Exactly solvable pieces for the spin-3/2 Heisenberg model on a six-coordinated tetragonal net, J = (1, 1/4, 1)

Spins 3/2 sit on an infinite six-coordinated tetragonal net. Its 3D cell has eight sites (A1 to A8), and A7(0,0,−1) is A7 shifted by (0,0,−1) cells. Each cell's 24 bonds form three symmetry classes:
class 1, J₁ = 1: A1–A2, A1–A3, A2–A7(0,0,−1), A3–A7, A4–A6(0,−1,−1), A4–A8(−1,0,1), A5–A6(1,0,0), A5–A8(0,1,1) (making chains)
class 2, J₂ = 1/4: A1–A6, A1–A6(0,0,−1), A2–A4, A2–A4(0,0,−1), A3–A5, A3–A5(0,0,−1), A7–A8, A7–A8(0,0,1) (making chains)
class 3, J₃ = 1: A1–A4, A1–A4(0,1,0), A2–A8, A2–A8(−1,0,0), A3–A6, A3–A6(1,0,−1), A5–A7, A5–A7(0,1,1) (making chains)
H = Σ J Sᵢ·Sⱼ counts each bond once, with ħ = 1. Bound the ground-state energy per site, e.

Decimal bounds are rounded outwards (lower ones down, upper ones up). Gaps and percentages come from the printed numbers.

Let cₖ be the mean of ⟨S·S⟩ over class k. The classes have 1, 1 and 1 bonds per site, so e = c₁ + (1/4)c₂ + c₃. An operator inequality on a small piece, averaged over its symmetry copies, constrains c₁, c₂ and c₃ in any state. Minimizing e under such constraints gives a lower bound. A piece's sites are numbered as listed, and a sum of spins shares its letter with its quantum number.

Single bonds allow −15/4 ≤ c₁, c₂, c₃ ≤ 9/4, so e ≥ −135/16, with the optimum c = (−15/4, −15/4, −15/4).

Stars.
(a) On the four-arm star {A1, A2, A3, A4, A4(0,1,0)}, K = S₂+S₃+S₄+S₅ and T = S₁+K give S₁·K = (1/2)T(T+1) − (1/2)K(K+1) − 15/8, with minimum −21/2 at (K, T) = (6, 9/2) (next −9 at (5, 7/2), then −15/2 at (4, 5/2)). Its bonds 1–2, 1–3 (class 1) and 1–4, 1–5 (class 3) give 2c₁ + 2c₃ ≥ −21/2, which the last optimum's −15 violates.
(b) On the six-arm star {A1, A2, A3, A4, A6, A4(0,1,0), A6(0,0,−1)}, K = S₂+…+S₇ and T = S₁+K give S₁·K = (1/2)T(T+1) − (1/2)K(K+1) − 15/8, with minimum −15 at (K, T) = (9, 15/2) (next −27/2 at (8, 13/2), then −12 at (7, 11/2)). Its bonds 1–2, 1–3 (class 1), 1–5, 1–7 (class 2) and 1–4, 1–6 (class 3) give 2c₁ + 2c₂ + 2c₃ ≥ −15, which the last optimum's −45/2 violates.
By (a) and (b), e = (3/8)(2c₁ + 2c₃) + (1/8)(2c₁ + 2c₂ + 2c₃) ≥ −63/16 − 15/8 = −93/16, now at c = (−9/4, −9/4, −3).

Simplices.
(c) On the triangle {A1, A2, A4}, T = S₁+S₂+S₃ gives S₁·S₂ + S₁·S₃ + S₂·S₃ = (1/2)T(T+1) − 45/8, with minimum −21/4 at T = 1/2 (next −15/4 at 3/2, then −5/4 at 5/2). Its bonds 1–2 (class 1), 2–3 (class 2) and 1–3 (class 3) give c₁ + c₂ + c₃ ≥ −21/4, which the last optimum's −15/2 violates.
By (a) and (c), e = (3/8)(2c₁ + 2c₃) + (1/4)(c₁ + c₂ + c₃) ≥ −63/16 − 21/16 = −21/4, now at c = (−9/4, 0, −3).

Pieces with weighted inner bonds.
(d) On the 5-site piece {A1, A3, A4(0,1,0), A2, A4}, K = S₄+S₅, L = S₂+S₃+K and T = S₁+L give 2S₁·L + S₄·S₅ = T(T+1) − L(L+1) + (1/2)K(K+1) − 15/2, with minimum −75/4 at (K, L, T) = (2, 5, 7/2) and (3, 6, 9/2) (next −71/4 at (1, 4, 5/2)). Its bonds 1–2, 1–4 (class 1), 4–5 (class 2) and 1–3, 1–5 (class 3), counted with their weights, give 4c₁ + c₂ + 4c₃ ≥ −75/4, which the last optimum's −21 violates.
By (d), e = (1/4)(4c₁ + c₂ + 4c₃) ≥ −75/16, now at c = (−81/32, 3/8, −9/4).

Trial states give upper bounds.
Put A2, A3, A4 and A5 down and A1, A6, A7 and A8 up in every cell. Then 8 of 8, 0 of 8 and 8 of 8 bonds are antiparallel, so c = (−9/4, 9/4, −9/4) and e ≤ −63/16 = −3.9375.
On each antiparallel bond, with i up and j down, now apply exp(−2iθ SˣᵢSʸⱼ), and write s = sin θ, u = cos θ. These gates commute, and a partner of spin S shortens a site's mean spin by u^(2S). Summing 2S over a site's partners gives m = 12. With g = uᵐ⁻¹, a gated bond's ⟨S·S⟩ is multiplied by gᵢgⱼ + s(gᵢ + gⱼ), and any other's by u^(2S) for each partner that its ends don't share:
  c₁ = −(9/4)u²² − (9/2)su¹¹
  c₂ = (9/4)u¹⁸
  c₃ = −(9/4)u²² − (9/2)su¹¹
At s = 0.1, c ≈ (−2.4403, 2.0554, −2.4403) and e ≤ −4.3667.

Each row keeps the pieces above it, except in the last column. Gaps run from the exact fractions above to the −4.3667 of the gated state, relative to its magnitude.
pieces added | inequalities kept for these pieces (the strongest for each left side) | e ≥ | gap | e ≥ from these and single bonds
single bonds | 6 | −8.4375 | 93% | −8.4375
stars | 16 | −5.8125 | 33% | −5.8125
simplices | 1 | −5.2500 | 20% | −6.9375
pieces with weighted inner bonds | 183 | −4.6875 | 7.3% | −4.6875
The last column also rests on:
  for simplices, e = (3/4)c₁ + (3/4)c₃ + (1/4)(c₁ + c₂ + c₃) ≥ −45/16 − 45/16 − 21/16 = −111/16
Of the inequalities kept in all rows together, 196 aren't printed above, as no bound in the table needs them.

So −4.6875 ≤ e ≤ −4.3667. With e ≤ −4.3667, the inequalities above force c₁ ≤ −0.322; c₂ ≥ −1.178; c₃ ≤ −0.322.

Varying J₃ alone also uses:
  2c₁ ≥ −6, from equal weights on the two-arm star {A1, A2, A3}
  4c₁ + c₂ + 2c₃ ≥ −57/4, from weights 2 (1–2, 1–3, 1–4) and 1 (3–4) on the tailed triangle {A1, A3, A2, A4}
  4c₁ + 2c₂ + c₃ ≥ −57/4, from weights 2 (1–2, 1–3, 1–4) and 1 (3–4) on the tailed triangle {A1, A2, A3, A6}
  2c₁ + c₂ + 4c₃ ≥ −57/4, from weights 2 (1–2, 1–3, 1–4) and 1 (3–4) on the tailed triangle {A1, A4(0,1,0), A2, A4}
  7c₁ + 2c₂ + 2c₃ ≥ −93/4, from weights 3 (4–5) and 2 (1–2, 1–3, 1–4, 1–5) on the 5-site piece {A1, A2, A3, A4(0,1,0), A6(0,0,−1)}
The bound is then a broken line:
J₃ | optimal c | e ≥
0 to 1/8 | (−3, −9/4, 9/4) | −57/16 + (9/4)J₃
1/8 to 1/4 | (−3, −9/8, 0) | −105/32
1/4 to 1/2 | (−3, 0, −9/8) | −3 − (9/8)J₃
1/2 to 1 | (−81/32, 3/8, −9/4) | −39/16 − (9/4)J₃
1 to 2 | (−9/4, 9/4, −3) | −27/16 − 3J₃